Testing whether energies add for a linear rotor in an axial field

(a) A linear rotor has H = L² + V with V = 16 cos²θ + 4 cos⁴θ, in units of its rotational constant. E₀ is its lowest energy. The ground state has no node, so work among functions of θ alone. Here ∇²ψ = ψ″ + ψ′ cot θ, with weight sin θ. With c = cos θ ∈ [−1, 1], V = 4c⁴ + 16c². Let e₁ and e₂ be the corresponding energies with V replaced by V₁ = 16c² and by V₂ = 4c⁴. Prove or refute the claim E₀ ≥ e₁ + e₂.
(b) As in (a), with V = 16 cos²θ + 16 cos⁴θ (which becomes 16c⁴ + 16c²), V₁ = 16c⁴ and V₂ = 16c².

Bounds are rounded outwards (lower ones down, upper ones up). Percentages and bounds on e₁ + e₂ come from the rounded numbers as printed.

(a) Adding the two Hamiltonians counts the kinetic energy twice, so the claim is not automatic. For real W(θ), integrating ‖ψ′ + Wψ‖² by parts gives H = A†A + U, with A = d/dθ + W and U = V + div W − W², where div W = W′ + W cot θ. As A†A ≥ 0, H ≥ inf U, and a number lies under U if the difference can be written with no negative term.

For V₁. With W = (bc³ + ac) sin θ, U = b²c⁸ + (2ab − b²)c⁶ + (a² − 2ab + 5b)c⁴ + (−a² + 3a − 3b + 16)c² − a, and inf U is largest near a = −3.12 and b = −1.24. For W = (−5c³/4 − 25c/8) sin θ,
  div W = −25c⁴/4 − 45c²/8 + 25/8 and W² = −25c⁸/16 − 25c⁶/4 − 125c⁴/64 + 625c²/64
  U = 25c⁸/16 + 25c⁶/4 − 275c⁴/64 + 39c²/64 + 25/8
  U − 37/12 = (c² − 1/3)²(25c⁴/16 + 175c²/24 + 21/64) + c⁴/16 + 31c²/1728 + 1/192 ≥ 0
so e₁ ≥ 37/12 > 3.08.

For V₂. With W = (bc³ + ac) sin θ, U = b²c⁸ + (2ab − b²)c⁶ + (a² − 2ab + 5b + 4)c⁴ + (−a² + 3a − 3b)c² − a, and inf U is largest near a = −0.625 and b = −0.840. For W = (−3c³/4 − 5c/8) sin θ,
  div W = −15c⁴/4 + 3c²/8 + 5/8 and W² = −9c⁸/16 − 3c⁶/8 + 35c⁴/64 + 25c²/64
  U = 9c⁸/16 + 3c⁶/8 − 19c⁴/64 − c²/64 + 5/8
  U − 3/5 = 9c⁸/16 + 3c⁶/8 − 19c⁴/64 − c²/64 + 1/40 = (c² − 1/3)²(9c⁴/16 + 3c²/4 + 9/64) + (3/320 − c²/192) ≥ 0
so e₂ ≥ 3/5 = 0.6.

For V. Take ψ = 1 − c², so that ψ′ = 2c sin θ. Averaging over the normalized measure, ⟨cⁿ⁺²⟩/⟨cⁿ⟩ = (n + 1)/(n + 3) and odd moments vanish, so ⟨c²⟩ = 1/3, ⟨c⁴⟩ = 1/5, ⟨c⁶⟩ = 1/7 and ⟨c⁸⟩ = 1/9. Then
  norm = ⟨c⁴ − 2c² + 1⟩ = 1/5 − 2/3 + 1 = 8/15
  kinetic = ⟨−4c⁴ + 4c²⟩ = −4/5 + 4/3 = 8/15
  potential = ⟨4c⁸ + 8c⁶ − 28c⁴ + 16c²⟩ = 4/9 + 8/7 − 28/5 + 16/3 = 416/315
and E₀ ≤ (8/15 + 416/315)/(8/15) = 73/21 < 3.48.

So E₀ ≤ 3.48 < 3.68 ≤ e₁ + e₂, and the claim is false. Numerically (uncertified) e₁ ≈ 3.172, e₂ ≈ 0.651 and E₀ ≈ 3.333, so the sum is off by 15% of the zero-point energy.

(b) For V₁. With W = (bc³ + ac) sin θ, U = b²c⁸ + (2ab − b²)c⁶ + (a² − 2ab + 5b + 16)c⁴ + (−a² + 3a − 3b)c² − a, and inf U is largest near a = −1.59 and b = −2.73. For W = (−13c³/5 − 8c/5) sin θ,
  div W = −13c⁴ + 3c² + 8/5 and W² = −169c⁸/25 − 39c⁶/25 + 144c⁴/25 + 64c²/25
  U = 169c⁸/25 + 39c⁶/25 − 69c⁴/25 + 11c²/25 + 8/5
  U − 47/30 = c²(c² − 1/3)²(169c²/25 + 91/15) + (8/15)(c² − 1/4)² + 22c²/675 ≥ 0
so e₁ ≥ 47/30 > 1.56.

For V₂. With W = ac sin θ, U = a²c⁴ + (−a² + 3a + 16)c² − a, and inf U is largest near a = −3.02. For W = −3c sin θ,
  div W = 3 − 9c² and W² = 9c² − 9c⁴
  U = 9c⁴ − 2c² + 3
  U − 26/9 = 9c⁴ − 2c² + 1/9 = 9(c² − 1/9)² ≥ 0
so e₂ ≥ 26/9 > 2.88.

For V. Take ψ = 1 − c², so that ψ′ = 2c sin θ. Averaging over the normalized measure, ⟨cⁿ⁺²⟩/⟨cⁿ⟩ = (n + 1)/(n + 3) and odd moments vanish, so ⟨c²⟩ = 1/3, ⟨c⁴⟩ = 1/5, ⟨c⁶⟩ = 1/7 and ⟨c⁸⟩ = 1/9. Then
  norm = ⟨c⁴ − 2c² + 1⟩ = 1/5 − 2/3 + 1 = 8/15
  kinetic = ⟨−4c⁴ + 4c²⟩ = −4/5 + 4/3 = 8/15
  potential = ⟨16c⁸ − 16c⁶ − 16c⁴ + 16c²⟩ = 16/9 − 16/7 − 16/5 + 16/3 = 512/315
and E₀ ≤ (8/15 + 512/315)/(8/15) = 85/21 < 4.05.

So E₀ ≤ 4.05 < 4.44 ≤ e₁ + e₂, and the claim is false. Numerically (uncertified) e₁ ≈ 1.695, e₂ ≈ 3.172 and E₀ ≈ 3.718, so the sum is off by 31% of the zero-point energy.